How low can the energy of H₁₀₀ go?

100 nonrelativistic electrons move in the continuum among 100 fixed point nuclei: 100 of charge 1. All Coulomb terms are included. E is the infimum of the ground-state energy, in hartrees, over all positions of the nuclei. Bound it by hand.

Final and intermediate bounds are rounded outwards (lower ones down, upper ones up), with the constant K rounded down. Gaps come from the printed bounds.

1. The united atom. Drop every repulsion, and give a nucleus of charge Z the share Z/100 of the kinetic energy. The Hamiltonian becomes an average of bare atoms of charge 100, whose shells fill as 2, 8, 18, 32, 40:
E ≥ −5000·(2 + 8/4 + 18/9 + 32/16 + 40/25) = −48000.

2. The nearest nucleus. By Baxter's inequality the whole potential energy is at least −Σ 3/dᵢ, where dᵢ is electron i's distance from the nearest nucleus. The kinetic energy at density ρ is at least K∫ρ^(5/3) (Lieb–Thirring), with K = 2.23 (Frank, Hundertmark, Jex and Nam), and Kρ^(5/3) − Wρ ≥ −cW₊^(5/2) with c = 0.4(0.6/K)^(3/2). Here c ≤ 0.0559. For W = 3/d − 3/0.7, ∫W₊^(5/2) ≤ 100·(5π²/4)·3^(5/2)·√0.7 ≤ 16100, so
E ≥ −0.0559·16100 − 100·3/0.7 ≥ −1328.6.

3. Teller's theorem. By Lieb and Oxford, Σ 1/rᵢⱼ averages at least the Hartree energy D less 1.68∫ρ^(4/3). Since 1.68ρ^(4/3) ≤ 0.8ρ^(5/3) + 0.84²ρ/0.8, that costs 0.84²·100/0.8 = 88.2 and leaves K = 1.43, with c ≤ 0.109. What remains is a Thomas–Fermi functional, in which atoms never bind, so each nucleus can be treated alone. The tangent to D at a cloud that screens Z/r to W = Z/(r(1 + ar)²) costs 0.4Z²a, and ∫W^(5/2) = (35π²/32)Z^(5/2)/√a.
H, with a = 1.3: 0.4·1²·1.3 + 0.109·(35π²/32)·1^(5/2)/√1.3 ≤ 1.552
So E ≥ −100·1.552 − 88.2 = −243.4.

4. Separate atoms as the trial state. The nuclei may be far apart.
A hydrogen atom has −1/2.
Adding the atoms, E ≤ −100·1/2 = −50.

Result: −243.4 ≤ E ≤ −50. Relative to the trial state's total binding, 50, the gaps are 95900% (united atom), 2557% (Baxter and Lieb–Thirring) and 387% (Teller).